Levels of the one-dimensional well sech(x) − sech²(x), from integrals of the potential

On the whole line, H = −d²/dx² − g v(x), with v = sech(x) − sech²(x). Write its levels as −κ², with κ₁ > κ₂ > …. Bound κ₁ for g = 0.15, 0.5, 1.1, 2, 4 and 10, using only integrals of v and its derivatives. Relative errors are in brackets.

Bounds are rounded outwards (lower ones down, upper ones up). Percentages come from the printed numbers.

The Faddeev–Zakharov trace identities say that Σκ = I₁ + m₀, Σκ³ = I₃ − 3m₂, Σκ⁵ = I₅ + 5m₄ and Σκ⁷ = I₇ − 7m₆. The I are the Korteweg–de Vries integrals below, and mₙ = −∫₀^∞ kⁿ ln|t(k)| dk/π, where t is the transmission amplitude. Since |t| ≤ 1, the mₙ are moments of a positive measure, and dropping them gives bounds that alternate in direction.

Here v′ = (2 sech(x) − 1) sech(x) tanh(x) and v″ = (−1 + 2 tanh²(x) + 2 sech(x) − 6 sech(x) tanh²(x)) sech(x). Over the whole line, and enclosed in interval arithmetic,
∫v = π − 2 ≈ 1.14159265
∫v² = 10/3 − π ≈ 0.19174068
∫v³ = 13π/8 − 76/15 ≈ 0.038421395
∫v⁴ = 908/105 − 11π/4 ≈ 0.0082392502
∫v′² = 26/15 − π/2 ≈ 0.16253701
∫vv′² = 5π/8 − 68/35 ≈ 0.0206382656
∫v″² = 418/105 − π ≈ 0.83935973

I₁ = (1/4)∫gv ≈ 0.28539816g
I₃ = (3/16)∫g²v² ≈ 0.035951377g²
I₅ = (5/32)∫(g³v³ − g²v′²/2) ≈ 0.0060033430g³ − 0.012698204g²
I₇ = (35/256)∫(g⁴v⁴ − 2g³vv′² + g²v″²/5) ≈ 0.0011264600g⁴ − 0.0056432758g³ + 0.022951243g²

For g ≤ 1.1 there is exactly one level: I₁ > 0 requires one, a wall at x = 0 removes at most one, and a validated node count finds none on either side of it. So κ₁ lies above I₁ and I₅^(1/5) (if I₅ > 0), and below I₃^(1/3) and I₇^(1/7). Cauchy–Schwarz does better: m₂² ≤ m₀m₄ raises the lower bound, and m₄² ≤ m₂m₆ lowers the upper one. Errors are measured from the middle of the node count's interval.
- g = 0.15: the four integrals are about 0.0428097, 0.000808906, −0.000265448 and 0.000497927. So κ₁ is above 0.0428 (40%), and below 0.0932 (30%) and 0.338 (370%). Cauchy–Schwarz leaves 0.0439 (39%) to 0.0882 (23%), and node counting gives 0.07184 < κ₁ < 0.07185.
- g = 0.5: the four integrals are about 0.142699, 0.00898784, −0.00242413 and 0.00510281. So κ₁ is above 0.142 (25%), and below 0.208 (11%) and 0.471 (150%). Cauchy–Schwarz leaves 0.149 (21%) to 0.1980 (5.2%), and node counting gives 0.18822 < κ₁ < 0.18823.
- g = 1.1: the four integrals are about 0.313938, 0.0435012, −0.00737438 and 0.0219091. So κ₁ is above 0.313 (4.3%), and below 0.352 (7.6%) and 0.580 (77%). Cauchy–Schwarz leaves 0.3199 (2.2%) to 0.3367 (2.9%), and node counting gives 0.32720 < κ₁ < 0.32721.

With any number of levels, κ₁³ ≤ I₃, κ₁⁷ ≤ I₇ and κ₁² ≥ I₅/I₃. If κ₁³ has to exceed I₃/2, then κ₁⁵ + (I₃ − κ₁³)^(5/3) ≥ I₅ is stronger.
- g = 2: the four integrals are about 0.570796, 0.143806, −0.00276607 and 0.0646821. So κ₁ is below 0.524 (9.0%) and 0.677 (41%), with no lower bound as I₅ < 0. As I₁ exceeds the best upper bound, there are at least two levels. Node counting gives 0.4809 < κ₁ < 0.4810, and numerically κ ≈ 0.4809 and 0.1944, whose cubes make up 82% of I₃.
- g = 4: the four integrals are about 1.14159, 0.575222, 0.181043 and 0.294424. So κ₁ is below 0.832 (14%) and 0.840 (15%), and above 0.561 (23%). As I₁ exceeds the best upper bound, there are at least two levels. Node counting gives 0.7322 < κ₁ < 0.7323, and numerically κ ≈ 0.7323 and 0.5190, whose cubes make up 93% of I₃.
- g = 10: the four integrals are about 2.85398, 3.59514, 4.73352 and 7.91645. So κ₁ is below 1.54 (23%) and 1.344 (7.7%), and above 1.14 (8.7%). As I₁ exceeds twice the best upper bound, there are at least three levels. Node counting gives 1.2480 < κ₁ < 1.2481, and numerically κ ≈ 1.248, 1.137, 0.4339 and 0.1697, whose cubes make up 97% of I₃.